How strongly can electrons and light ions of charge 2 bind?

Electrons of charge −1 and mass 1 neutralize ions of charge 2 and mass 1, in three dimensions, with Coulomb forces, in Hartree units. Both are fermions, whose numbers of flavours (spins and valleys, electrons first) are (2, 1), (6, 1), (6, 2), (6, 8) or (8, 4). We bound e, the least energy per ion over all numbers of particles.

The ratios of lower to upper bounds come from the printed numbers, and are rounded up.

Freeze one species, and let the other, with ν flavours and density ρ, move among them. By the Lieb–Thirring inequality its kinetic energy is at least K∫ρ^(5/3), with K = 0.3(6π²/(1.456ν))^(2/3)/m, where the geometric mean mass m is 1 for electrons and 1 for ions. Each step is rounded to the safe side.

Baxter's inequality bounds the whole Coulomb energy by −pΣ1/Dᵢ, Dᵢ being a moving particle's distance to the nearest frozen one, and p = 5 for electrons or 8 for ions. Add and subtract μ for each moving particle. Minimizing over ρ, the well (p/r − μ)₊ around each frozen particle costs at most w/√μ, with w = (π²/2)(0.6/K)^(3/2)p³. So e ≥ −2μ − w/√μ for electrons, and −μ − 2w/√μ for ions.

Flavours | (2, 1) | (6, 1) | (6, 2) | (6, 8) | (8, 4)
electrons move: K | 2.235 | 1.074 | 1.074 | 1.074 | 0.8869
w | 85.81 | 257.6 | 257.6 | 257.6 | 343.3
best μ | 7.72 | 16.1 | 16.1 | 16.1 | 19.5
e ≥ | −46.4 | −96.4 | −96.4 | −96.4 | −117
ions move: K | 3.547 | 3.547 | 2.235 | 0.8869 | 1.408
w | 175.8 | 175.8 | 351.5 | 1406 | 702.9
best μ | 31.4 | 31.4 | 49.8 | 126 | 79.1
e ≥ | −94.2 | −94.2 | −150 | −377 | −238

Thomas–Fermi theory keeps the screening. By Teller's theorem its molecules lie above their separate atoms. For an atom of charge z, any screened potential zχ(br)/r with χ(0) = 1 gives E ≥ −1.6π(0.6/K)^(3/2)z^(5/2)I/√b − z²bJ/2, with I = ∫χ^(5/2)dy/√y and J = ∫χ′²dy. The best b turns that into −cz^(7/3)/K.

χ(y) | I, a Beta function | J | c ≤
(1 − y)⁷, cut at 1 | B(1/2, 37/2) = 0.4149 | 49/13 | 2.287
(1 − y)⁸, cut at 1 | B(1/2, 21) = 0.3891 | 64/15 | 2.283
(1 + y)^(−3) | B(1/2, 7) = 0.6820 | 9/7 | 2.225
(1 + y)^(−7/2) | B(1/2, 33/4) = 0.6265 | 49/32 | 2.229

By the Lieb–Oxford inequality, exchange and correlation gain at most 1.64∫ρ^(4/3). A share x of the kinetic energy caps that at 1.64²/(4xK) for each moving particle (all for unit charge; moving ions have z = 1/2, and 16 times the energy). So e ≥ −a/(1 − x) − s/x, which at best is −(√a + √s)², with the atoms' a = 11.22/K and s = 1.3448/K for electrons, and 14.13/K and 10.7584/K for ions. Finally, split H = (T₁ + θV) + (T₂ + (1 − θ)V) to use both kinetic energies. Bounds −A and −B go with the coupling's square, so e ≥ −θ²A − (1 − θ)²B, or −AB/(A + B) at best.

Flavours | (2, 1) | (6, 1) | (6, 2) | (6, 8) | (8, 4)
electrons move: a | 5.021 | 10.45 | 10.45 | 10.45 | 12.66
s | 0.6018 | 1.253 | 1.253 | 1.253 | 1.517
e ≥ | −9.10 | −19.0 | −19.0 | −19.0 | −23.0
ions move: a | 3.984 | 3.984 | 6.323 | 15.94 | 10.04
s | 3.034 | 3.034 | 4.814 | 12.14 | 7.641
e ≥ | −14.0 | −14.0 | −22.2 | −56.0 | −35.2
electrons' θ, by Teller | 0.61 | 0.42 | 0.54 | 0.75 | 0.60
e ≥, both, by Baxter | −31.1 | −47.7 | −58.7 | −76.8 | −78.5
e ≥, both, by Teller | −5.52 | −8.07 | −10.3 | −14.2 | −14.0

From above, distant atoms with two electrons in one spherical 1s orbital and the direction-averaged reduced mass 0.5 give e ≤ −1.423. Fermi seas at ion density n give tn^(2/3) − un^(1/3), or −u²/(4t) at best.

Flavours | (2, 1) | (6, 1) | (6, 2) | (6, 8) | (8, 4)
t, kinetic | 13.68 | 8.941 | 7.254 | 5.522 | 5.427
u, exchange | 5.583 | 5.012 | 4.244 | 3.151 | 3.517
e ≤, seas | −0.569 | −0.702 | −0.620 | −0.449 | −0.569
best lower/best upper | 3.88 | 5.68 | 7.24 | 9.98 | 9.84

So the matter is stable, and its binding is known to within a factor that runs from 3.88 to 9.98.